Closing an energy window from both sides: 6 electrons in 7 orbitals of [H₃C···H···CN]⁺ with H1 1.48 Å from C2 and 1.18 Å from C6

The reacting complex [H₃C···H···CN]⁺, with H1 1.48 Å from C2 and 1.18 Å from C6, in a straight line. Its heavy atoms lie along y. Bond lengths in Å: C6–N 1.14. We keep 6 electrons in 7 localized RHF/cc-pVDZ orbitals, and freeze the other 16. Filled in the mean field: 1 = σ(H1–C6), 2 = πx(C6–N), 3 = πz(C6–N). Empty: 4 = py(C2), 5 = πx*(C6–N), 6 = πz*(C6–N), 7 = σ*(H1–C6).

H = Σ h_pq E_pq + ½ Σ (pq|rs)(E_pq E_rs − δ_qr E_ps), where E_pq = a_p†a_q + b_p†b_q, and a and b annihilate up and down electrons. Our bounds are for this finite model, defined by these rounded integrals, with h_pq = h_qp, (pq|rs) = (qp|rs) = (rs|pq) and all others zero. Repulsion integrals under 5 were replaced by their mean field. All energies are in millihartree.
h11 = −3049, h22 = −2888, h33 = −2888, h44 = −1603, h55 = −2537, h66 = −2537, h77 = −2324, h14 = 299, h17 = 273, h25 = −109, h36 = −109, h47 = −326
(11|11) = 640, (11|22) = 349, (11|33) = 349, (11|44) = 369, (11|55) = 374, (11|66) = 374, (11|77) = 650, (22|22) = 536, (22|33) = 492, (22|44) = 190, (22|55) = 535, (22|66) = 496, (22|77) = 391, (33|33) = 536, (33|44) = 190, (33|55) = 496, (33|66) = 535, (33|77) = 391, (44|44) = 630, (44|55) = 197, (44|66) = 197, (44|77) = 356, (55|55) = 563, (55|66) = 519, (55|77) = 417, (66|66) = 563, (66|77) = 417, (77|77) = 707
(12|12) = 16, (13|13) = 16, (14|14) = 59, (15|15) = 27, (16|16) = 27, (17|17) = 162, (23|23) = 22, (25|25) = 156, (26|26) = 15, (27|27) = 15, (35|35) = 15, (36|36) = 156, (37|37) = 15, (47|47) = 18, (56|56) = 22, (57|57) = 26, (67|67) = 26
(11|14) = −89, (11|17) = 24, (11|25) = 104, (11|36) = 104, (11|47) = −5, (22|14) = −52, (22|17) = −81, (22|25) = −28, (22|36) = −26, (22|47) = 28, (33|14) = −52, (33|17) = −81, (33|25) = −26, (33|36) = −28, (33|47) = 28, (44|14) = 78, (44|17) = 61, (44|25) = 37, (44|36) = 37, (44|47) = −40, (55|14) = −58, (55|17) = −89, (55|25) = −37, (55|36) = −33, (55|47) = 30, (66|14) = −58, (66|17) = −89, (66|25) = −33, (66|36) = −37, (66|47) = 30, (77|14) = −95, (77|17) = 7, (77|25) = 116, (77|36) = 116
(12|15) = 20, (12|27) = −13, (12|45) = −5, (12|57) = −18, (13|16) = 20, (13|37) = −13, (13|46) = −5, (13|67) = −18, (14|17) = 17, (14|25) = −21, (14|36) = −21, (14|47) = −8, (15|24) = −5, (15|27) = −17, (15|45) = −7, (15|57) = −23, (16|34) = −5, (16|37) = −17, (16|46) = −7, (16|67) = −23, (17|25) = −33, (17|36) = −33, (17|47) = −44, (23|56) = 19, (25|36) = 125, (25|47) = 8, (26|35) = 15, (27|57) = 19, (36|47) = 8, (37|67) = 19, (45|57) = 6, (46|67) = 6

We want a narrow window on the energy E of the lowest singlet. Is the lower bound or the trial state more at fault? The variational 2-RDM (two-electron reduced density matrix) lower bound, or bootstrap, is a semidefinite program. Its unknowns are the one- and two-body moments (expectation values), and it minimizes ⟨H⟩ under conditions that the true state meets. The moments that it finds, the minimizer, need not be those of any state. They can be taken real, and averaged over spin rotations and the changes of orbitals' signs that leave H unchanged. We start with the sum rules ⟨N⟩ = 6, ⟨E_pq N⟩ = 6⟨E_pq⟩ and ⟨S²⟩ = 0, and with ⟨O†O⟩ ≥ 0 for every O that removes two electrons (the P condition), adds two (Q) or moves one (G). At each step we try further conditions, going on to larger ones, up to a limit, if none gains much. We shortlist them by their results, and from that list keep the cheapest that gains at least two thirds as much as the best. We then try some larger trial states, and take the smallest that would gain more than that condition did. As if full CI were out of reach, we allow at most 416 coefficients.

For orbital 1, say, α1 = a1†a1, β1 = b1†b1, α1′ = 1 − α1, n1 = E11, m1 = 2 − n1, S1 is its spin, and z1, s1 and d1 project on zero, single and double occupation. A configuration lists the number of electrons in each orbital. The upper bound comes from a cheap configuration-interaction (CI) trial state, here CI in the configurations 2220000, 2110110, 2020200, 2200020, 0220002, 1120101, 1210011, 0222000, 1121100 and 1211010, at −11382.709. Its main configurations, with their weights rounded down, are 2220000 93.3%, 2110110 2.0%, 2020200 1.6%, 2200020 1.6%, 0220002 0.64%, 1120101 0.15%. We start from the minimizer's likeliest configuration, and add others, now and later, in order of their gains in perturbation theory. Numbers are computed in floating point unless they are called proved. Proved bounds are rounded outwards. Unproved energies and gains can be off by 1 in their last digit, as we round them so that they add up. Working uses the printed numbers, an expectation value given without working uses the unrounded moments, and a 0 may be a small number rounded.

Step 1. P, Q and G give −11401.285, which leaves a gap of 18.576. We show a few of the moments, rounded, in units of 10⁻⁴. We mostly pick ones that differ a lot from the trial state's, or that a test below depends on.
moment | meaning | trial state | minimizer
m2 | holes in πx(C6–N) | 563 | 796
m3 | holes in πz(C6–N) | 563 | 796
z1 | σ(H1–C6) empty | 74 | 181
m1n4 | holes in σ(H1–C6) times electrons in py(C2) | 54 | 252
m1n7 | holes in σ(H1–C6) times electrons in σ*(H1–C6) | 288 | 557
S1·S2 | spin correlation of σ(H1–C6) and πx(C6–N) | −17 | −16
E52E63 | electrons from πx(C6–N) to πx*(C6–N) and from πz(C6–N) to πz*(C6–N) | −2569 | −3227
Against the trial state, the minimizer changes the terms of H that move no electrons by +36.71. Among the others, it saves most on moving two electrons from πx(C6–N) and πz(C6–N) to πx*(C6–N) and πz*(C6–N) (−15.88), then a pair from σ(H1–C6) to σ*(H1–C6) (−8.19), then an electron from py(C2) to σ*(H1–C6) (−7.11).
With K = n4 + n5 + n6 + n7 electrons excited, ⟨K(K − 1)⟩/⟨K⟩ would be 1 for double excitations alone. It is 1.00 in the trial state and 1.50 in the minimizer, whose excitations come in larger bunches.

Erdahl's T1 condition is ⟨O†O + OO†⟩ ≥ 0 for any sum O of products of three annihilators. The three-body terms cancel. T2 is like T1, but for products of a creator followed by two annihilators. The negative eigenvalues of the whole T1 matrix, over spin orbitals, add up to −1494 in those units, with most weight on products of the orbitals 235 (9%), 236 (9%), 157 (8%) and 167 (8%). Those of T2 add up to −6862, led by 1†17 (3%), 1†15 (2%), 1†16 (2%) and 5†36 (2%).

To find the numbered tests, we scan thousands of simple inequalities at the minimizer, and pick a few that it breaks, favouring short ones with a large estimated gain.

(1) W = 3 S1·S3 + 2 S1·S2 vanishes unless σ(H1–C6) has an unpaired electron. If only orbital 3 has one too, W ≥ −9/4, and if only 2 has, W ≥ −3/2. If both have, W is 5/4 in the quartet and −5/4 ± ½√7 in the doublets. So, rounding down, W ≥ −(21/8) s1.
⟨(21/8) s1 + 3 S1·S3 + 2 S1·S2⟩ = (21/8)(11) + 3(−16) + 2(−16) ≈ −51, which is impossible. The trial state gives 37.

(2) An odd number of electrons in σ(H1–C6), py(C2) and σ*(H1–C6) leaves a net spin. With Y = m1 − n4 − n7 + 1 and T = S1 + S4 + S7, Y + 2Tz is odd, so its square is at least 1, and averaging over rotations gives 3Y² + 4T² ≥ 3.
⟨Y²⟩ = ⟨1 + 3 m1 − n4 − n7 + 2 z1 + 2 d4 + 2 d7 − 2 m1n4 − 2 m1n7 + 2 n4n7⟩ = 10000 + 3(372) − 162 − 297 + 2(181) + 2(38) + 2(121) − 2(252) − 2(557) + 2(74) = 9867
⟨T²⟩ = ⟨¾ s1 + ¾ s4 + ¾ s7 + 2 S1·S4 + 2 S1·S7 + 2 S4·S7⟩ = ¾(11) + ¾(87) + ¾(56) + 2(−7) + 2(0) + 2(−42) = 17.5
⟨3Y² + 4T² − 3⟩ = 3(9867) + 4(17.5) − 30000 = −329, which is impossible. The trial state gives 269.

T2′ extends T2 by letting each of its two squares add its own single annihilators, on any of the same orbitals, to O. Three sets in braces give the orbitals for each of O's three factors. Doublet or quartet limits O to that spin. We can ask that a few orbitals have a positive reduced density matrix, with only the electron numbers and spins that the other orbitals can complete. Its higher moments are new unknowns, shared with any other condition on those orbitals.
A condition's cost is its number of Lagrange multipliers: one for an equation or inequality, and r(r + 1)/2 for each spin block with r rows, which makes 3724 for P, Q and G. Its least eigenvalue is that of its matrix at the current minimizer, in the moments' units, with a row for each distinct product of operators. Its gain is the rise in the bound when we add it and solve again. A density matrix has a row for each allowed state. Higher moments are chosen to make the least eigenvalue as large as possible, even where kept conditions share them.
To search for good orbitals for a type of condition, we estimate the gains of many choices, solve with up to three of the most promising, and list the best. Other candidates may just take the orbitals of a numbered test. In all we solve with 11 conditions, and list 5.
condition | cost | least eigenvalue | gain
(2) for every choice of orbitals | 35 | – | 0.292
density matrix of {1,2,3} | 105 | −0.66 | 0.117
doublet T2 on {1,4,7}†{1}{2,3,5,6} | 300 | −44 | 1.164
T2 on {1,2,3,5}†{1}{4,5,6,7} | 664 | −45 | 1.994
T2′ on {1,3,7}†{1}{3,4,6,7} | 673 | −33 | 0.944
We keep T2 on {1,2,3,5}†{1}{4,5,6,7}, and the gap falls to 16.582.

We can also lower the upper bound. The trial state has 15 coefficients, one for each spin-adapted configuration, and we try some with more.
trial state | coefficients | fall in energy
the same CI with 2000220 and 0221001 added | 17 | 5.326
CI with no singly occupied orbital (DOCI) | 35 | −23.851
CI with a fixed number of electrons in each group of orbitals (2 in {1,7}, 2 in {2,5}, 2 in {3,6}, 0 in {4}) | 37 | 1.502
CISDT (up to three electrons moved from 2220000) | 255 | 3.572
We move to the same CI with 2000220 and 0221001 added, at −11388.035, and the gap falls to 11.256.

Step 2.
moment | meaning | trial state | minimizer
d7 | σ*(H1–C6) doubly occupied | 73 | 106
n4 | electrons in py(C2) | 61 | 195
m1m3 | holes in σ(H1–C6) times holes in πz(C6–N) | 23 | 289
m2n5 | holes in πx(C6–N) times electrons in πx*(C6–N) | 1031 | 1259
E52E63 | electrons from πx(C6–N) to πx*(C6–N) and from πz(C6–N) to πz*(C6–N) | −2769 | −3133
⟨K(K − 1)⟩/⟨K⟩ is 1.53, against 1.09 in the trial state.

The negative eigenvalues of T1 add up to −1040, led by 167 (7%), 157 (6%), 147 (5%) and 236 (5%). Those of T2 add up to −5537, led by 6†36 (4%), 5†25 (3%), 7†17 (2%) and 1†16 (2%).

(3) The spin of py(C2) can couple to σ*(H1–C6) only while that holds one electron, and S4·S7 is −¾ in a singlet and ¼ in a triplet. So S4·S7 ≥ −¾ s7.
⟨¾ s7 + S4·S7⟩ = ¾(62) + (−53) = −6.5, which is impossible. The trial state gives 23.2. Mixing in 6.5/29.7 ≈ 22% of the trial state would repair it, so alone it can close at most that much of the gap.

(4) X = m2 − n5, or 2 less the electrons in πx(C6–N) and πx*(C6–N), takes integer values, so X² ≥ X.
⟨X⟩ = ⟨m2 − n5⟩ = 797 − 750 = 47
⟨X²⟩ = ⟨m2 + n5 + 2 z2 + 2 d5 − 2 m2n5⟩ = 797 + 750 + 2(243) + 2(248) − 2(1259) = 11
⟨½X(X − 1)⟩ = ½(11) − ½(47) = −18, which is impossible. The trial state gives 0.

Braces limit O to some orbitals.
We solve with 23 conditions, and list 9. From a long list like this one we also drop some at random, but never the best of all.
condition | cost | least eigenvalue | gain
(3) alone | 1 | – | 0.028
(4) alone | 1 | – | 0.051
density matrix of {2,5} | 15 | −2.8 | 0.053
density matrix of {4,7} | 15 | −1.6 | 0.106
T1 on {2,3,5,6} | 220 | −20 | 0.670
doublet T2 on {1,4,7}†{1}{2,3,5,6} | 300 | −7.6 | 0.004
T1 on {1,2,3,5,6} | 875 | −26 | 0.900
T2′ on {3,4,5,6,7}†{1,2,3}{1,2,3} | 1890 | −32 | 2.275
T1 on {1,2,3}{5,6,7}{1,2,3,4,6} | 2130 | −42 | 1.512
The last addition has cut the gain of doublet T2 on {1,4,7}†{1}{2,3,5,6} from 1.164 to 0.004. We keep T2′ on {3,4,5,6,7}†{1,2,3}{1,2,3}, and the gap falls to 8.981.

trial state | coefficients | fall in energy
the same CI with 0110112, 0020202, 0200022, 2200200, 2020020, 0220200, 0220020, 1010211 and 1100121 added | 29 | 2.859
CISD (up to two electrons moved from 2220000) | 91 | −1.948
multireference CISD (up to two electrons moved from 2220000 or 2110110) | 254 | 2.881
multireference CISD (up to two electrons moved from 2220000, 2110110 or 2020200) | 275 | 3.481
We move to the same CI with 0110112, 0020202, 0200022, 2200200, 2020020, 0220200, 0220020, 1010211 and 1100121 added, at −11390.894, and the gap falls to 6.122.

Step 3.
moment | meaning | trial state | minimizer
m1m2 | holes in σ(H1–C6) times holes in πx(C6–N) | 37 | 297
m1m3 | holes in σ(H1–C6) times holes in πz(C6–N) | 37 | 291
m2n5 | holes in πx(C6–N) times electrons in πx*(C6–N) | 1060 | 1292
m3n6 | holes in πz(C6–N) times electrons in πz*(C6–N) | 1060 | 1270
E52E63 | electrons from πx(C6–N) to πx*(C6–N) and from πz(C6–N) to πz*(C6–N) | −2835 | −3002
Against the trial state, the minimizer changes the terms of H that move no electrons by +15.15. Among the others, it saves most on moving two electrons from πx(C6–N) and πz(C6–N) to πx*(C6–N) and πz*(C6–N) (−3.84), then an electron from py(C2) to σ*(H1–C6) (−3.31), then a pair from πz(C6–N) to πz*(C6–N) (−1.90).
⟨K(K − 1)⟩/⟨K⟩ is 1.62, against 1.12 in the trial state.

The negative eigenvalues of T1 add up to −1045, led by 235 (8%), 157 (7%), 167 (7%) and 147 (5%). Those of T2 add up to −5847, led by 5†25 (3%), 6†25 (3%), 5†36 (3%) and 1†23 (3%).

(5) This tests the amplitude for moving two electrons from πz(C6–N) and πx*(C6–N) to πx(C6–N) and πz*(C6–N) with the T2 operators u = a6†a2a5, v = b2†a2b3 and w = b3†a2b2, writing (u,v) for ⟨u†v + vu†⟩.
(u,u) = ⟨α2α5α6′ + α2′α5′α6⟩ = ⟨½ n5 − ¼ m2n5 + ¼ m2n6 − ¼ n5n6 + ⅓ S2·S5 − ⅓ S2·S6 − ⅓ S5·S6⟩ = ½(747) − ¼(1292) + ¼(291) − ¼(290) + ⅓(−119) − ⅓(57) − ⅓(−99) ≈ 25.1
(v,v) = ⟨α2β2′β3 + α2′β2β3′⟩ = ⟨½ m2 − z2 − ⅔ S2·S3⟩ = ½(791) − 264 − ⅔(−120) = 211.5
(w,w) = ⟨α2β2β3′ + α2′β2′β3⟩ = ⟨½ m3 + z2 − ½ m2m3⟩ = ½(795) + 264 − ½(317) = 503
(u,v) = ⟨a6†b3†b2a5⟩ = ⟨⅓ E32E65 + ⅙ E62E35⟩ = ⅓(−104) + ⅙(−30) ≈ −40
(u,w) = ⟨a6†b2†b3a5⟩ = ⟨⅓ E23E65 + ⅙ E63E25⟩ = ⅓(−836) + ⅙(883) = −131.5
(v,w) = 0
For O = 4u + v + w, (O,O) = 16(25.1) + 211.5 + 503 + 8(−40) + 8(−131.5) + 2(0) ≈ −256, which is impossible. The trial state gives 129. So alone it can close at most 256/385 ≈ 66% of the gap.

(6) X = m3 − n6, or 2 less the electrons in πz(C6–N) and πz*(C6–N), takes integer values, so X² ≥ X.
⟨X⟩ = ⟨m3 − n6⟩ = 795 − 750 = 45
⟨X²⟩ = ⟨m3 + n6 + 2 z3 + 2 d6 − 2 m3n6⟩ = 795 + 750 + 2(257) + 2(251) − 2(1270) = 21
⟨½X(X − 1)⟩ = ½(21) − ½(45) = −12, which is impossible. The trial state gives 15.1. So alone it can close at most 12/27.1 ≈ 44% of the gap.

We solve with 10 conditions, and list 8.
condition | cost | least eigenvalue | gain
(6) alone | 1 | – | 0.010
(5) alone | 1 | – | 0.071
(6) for every choice of orbitals | 21 | – | 0.040
T2 on {2,3,6}†{2}{2,3,5} | 141 | −30 | 0.139
doublet T2 on {2,5,6}†{2,3}{3,5,6} | 561 | −37 | 0.276
T1 on {1,2,3}{5,6,7}{1,2,3,4,6} | 2130 | −56 | 0.955
T2 on {2,3,5,6} | 2380 | −71 | 0.565
T1 on {1,2,3}{5,6,7}{1,2,3,4,5,7} | 2793 | −56 | 1.296
We keep T1 on {1,2,3}{5,6,7}{1,2,3,4,6}, and the gap falls to 5.167.

trial state | coefficients | fall in energy
the same CI with 1011210, 1101120, 0111111 and 0112110 added | 40 | 0.610
the same CI with 1011210, 1101120, 0111111, 0112110, 0021201, 0201021, 0022200 and 0202020 added | 44 | 0.954
multireference CISD (up to two electrons moved from 2220000 or 2110110) | 254 | 0.022
multireference CISD (up to two electrons moved from 2220000, 2110110 or 2020200) | 275 | 0.622
The condition gained more, so the trial state stays.

Step 4.
moment | meaning | trial state | minimizer
z2 | πx(C6–N) empty | 205 | 252
m1m2 | holes in σ(H1–C6) times holes in πx(C6–N) | 37 | 279
m1n5 | holes in σ(H1–C6) times electrons in πx*(C6–N) | 42 | 241
S2·S3 | spin correlation of πx(C6–N) and πz(C6–N) | −78 | −112
E52E63 | electrons from πx(C6–N) to πx*(C6–N) and from πz(C6–N) to πz*(C6–N) | −2835 | −3040
⟨K(K − 1)⟩/⟨K⟩ is 1.50, against 1.12 in the trial state.

The negative eigenvalues of T1 add up to −556, led by 157 (17%), 234 (11%), 257 (6%) and 127 (6%). Those of T2 add up to −3301, led by 5†25 (3%), 5†34 (3%), 7†17 (3%) and 1†15 (2%).

(7) This tests the amplitude for moving an electron from πx(C6–N) to πx*(C6–N) with the T2 operators u = b2†a2a5, v = b1†a1a2 and w = b3†a3a5.
(u,u) = ⟨α2β2′α5 + α2′β2α5′⟩ = ⟨½ m2 − z2 + ⅔ S2·S5⟩ = ½(770) − 252 + ⅔(−147) = 35
(v,v) = ⟨α1β1′α2 + α1′β1α2′⟩ = ⟨½ m1 − z1 + ⅔ S1·S2⟩ = ½(338) − 138 + ⅔(−15) = 21
(w,w) = ⟨α3β3′α5 + α3′β3α5′⟩ = ⟨½ m3 − z3 + ⅔ S3·S5⟩ = ½(757) − 234 + ⅔(59) ≈ 184
(u,v) = ⟨a5†b1†b2a1⟩ = ⟨−⅙ E52m1 + ⅓ E51E12⟩ = −⅙(35) + ⅓(−41) = −19.5
(u,w) = ⟨−a2†b3†b2a3⟩ = ⟨⅔ S2·S3⟩ = ⅔(−112) ≈ −75
(v,w) = 0
For O = 5u + 3v + 2w, (O,O) = 25(35) + 9(21) + 4(184) + 30(−19.5) + 20(−75) + 12(0) = −285, which is impossible. The trial state gives 497.

Three-positivity is ⟨O†O⟩ ≥ 0 for every O with terms of degree one and three, with the three-body moments as new unknowns.
We solve with 18 conditions, and list 9.
condition | cost | least eigenvalue | gain
(7) with any coefficients | 6 | −7.6 | 0.029
T2 on {1,2,3}†{1,5}{2,3} | 378 | −7.6 | 0.029
T1 on {1,2,4,5,7} | 875 | −47 | 0.512
three-positivity on {1,4,7} | 1094 | −6.8 | 0.306
T1 on {1,3,5,7}{1,2,3,4,5}{2,3,4,5,7} | 2556 | −47 | 0.595
T1 on {1,2,3}{5,6,7}{1,2,3,4,5,7} | 2793 | −40 | 0.484
three-positivity on {1,3,4,7} | 5732 | −12 | 0.443
all of T1 | 6958 | −48 | 1.090
T2′ on {1,2,4,5,7}†{1,2,4,5}{1,4,5,7} | 9150 | −72 | 0.867
We keep all of T1, and the gap falls to 4.077.

trial state | coefficients | fall in energy
the same CI with 1011210, 1101120, 0111111, 0112110, 0021201, 0201021, 0022200 and 0202020 added | 44 | 0.954
CI with at most two singly occupied orbitals | 245 | −29.167
multireference CISD (up to two electrons moved from 2220000 or 2110110) | 254 | 0.022
multireference CISD (up to two electrons moved from 2220000, 2110110 or 2020200) | 275 | 0.622
The condition gained more, so the trial state stays.

Step 5.
moment | meaning | trial state | minimizer
m3 | holes in πz(C6–N) | 662 | 747
n4 | electrons in py(C2) | 62 | 128
m1n4 | holes in σ(H1–C6) times electrons in py(C2) | 107 | 191
m1n7 | holes in σ(H1–C6) times electrons in σ*(H1–C6) | 402 | 428
E52E63 | electrons from πx(C6–N) to πx*(C6–N) and from πz(C6–N) to πz*(C6–N) | −2835 | −3010
Against the trial state, the minimizer changes the terms of H that move no electrons by +9.68. Among the others, it saves most on moving two electrons from πx(C6–N) and πz(C6–N) to πx*(C6–N) and πz*(C6–N) (−4.17), then an electron from py(C2) to σ*(H1–C6) (−1.86), then a pair from σ(H1–C6) to py(C2) (−1.49).

The whole T1 matrix has hardly any negative part. The negative eigenvalues of T2 add up to −677, led by 1†17 (5%), 6†36 (4%), 1†16 (4%) and 5†25 (4%).

(8) X = n4 + n7 − m1, the electrons in σ(H1–C6), py(C2) and σ*(H1–C6) less 2, takes integer values, so X² ≥ X.
⟨X⟩ = ⟨n4 + n7 − m1⟩ = 128 + 241 − 323 = 46
⟨X²⟩ = ⟨m1 + n4 + n7 + 2 z1 + 2 d4 + 2 d7 − 2 m1n4 − 2 m1n7 + 2 n4n7⟩ = 323 + 128 + 241 + 2(133) + 2(27) + 2(91) − 2(191) − 2(428) + 2(33) = 22
⟨½X(X − 1)⟩ = ½(22) − ½(46) = −12, which is impossible. The trial state gives 6.4. So alone it can close at most 12/18.4 ≈ 65% of the gap.

We solve with 13 conditions, and list 9.
condition | cost | least eigenvalue | gain
(8) alone | 1 | – | 0.040
(8) for every choice of orbitals | 35 | – | 0.040
density matrices of {1,2,3,5} and {1,2,3,6} | 1804 | −0.15 | 0.104
T1 on {1,2,3,4,5,6} | 2695 | 0 | 0.000
three-positivity on {1,2,3,5} | 5732 | −2.2 | 0.024
doublet T2 on {1,3,4,5,6,7}†{2,5}{1,2,4,5,6,7} | 7260 | −10 | 0.166
T2′ on {1,2,4,5,7}†{1,2,4,5}{1,4,5,7} | 9150 | −9.1 | 0.155
quartet T2 | 10878 | −13 | 0.325
doublet T2 on {1,2,3,4,5,6,7}†{1,2,4,5,6}{1,4,5,6,7} | 28441 | −11 | 0.376
We keep quartet T2, and the gap falls to 3.752.

trial state | coefficients | fall in energy
the same CI with 1011210 and 1101120 added | 33 | 0.311
the same CI with 1011210, 1101120, 0111111, 0112110, 0021201, 0201021, 0022200 and 0202020 added | 44 | 0.954
multireference CISD (up to two electrons moved from 2220000 or 2110110) | 254 | 0.022
multireference CISD (up to two electrons moved from 2220000, 2110110 or 2020200) | 275 | 0.622
We move to the same CI with 1011210, 1101120, 0111111, 0112110, 0021201, 0201021, 0022200 and 0202020 added, at −11391.848, and the gap falls to 2.798.

We stop here, at our limit of five steps.

These five additions cost 22520. Leaving out each addition in turn would lose 0.008, 0.968, 0.000, 0.337 and 0.325. So T1 on {1,2,3}{5,6,7}{1,2,3,4,6} could now be dropped. For comparison, with the last trial state, P, Q and G would leave 4.604 with all of T1 at a cost of 6958, or 1.384 with all of T2′ at a cost of 74781.

For the conditions that we kept, the Lagrange multipliers write H as a constant plus terms with nonnegative expectation values (a sum-of-squares certificate, too long to print). Rounding them and the trial state, checking in exact arithmetic and rounding the result outwards proves −11394.646 ≤ E ≤ −11391.848.
Evaluating the certificate in the trial state shows where the remaining gap is, rounded so as to add up: 0.190 in P, 0.057 in Q, 1.268 in G, 0.060 in T2 on {1,2,3,5}†{1}{4,5,6,7}, 0.365 in T2′ on {3,4,5,6,7}†{1,2,3}{1,2,3}, 0.524 in all of T1 and 0.334 in quartet T2. The other condition has under 0.001. Full CI, which is affordable here, gives −11392.344, so 0.496 of the gap is the trial state's own error.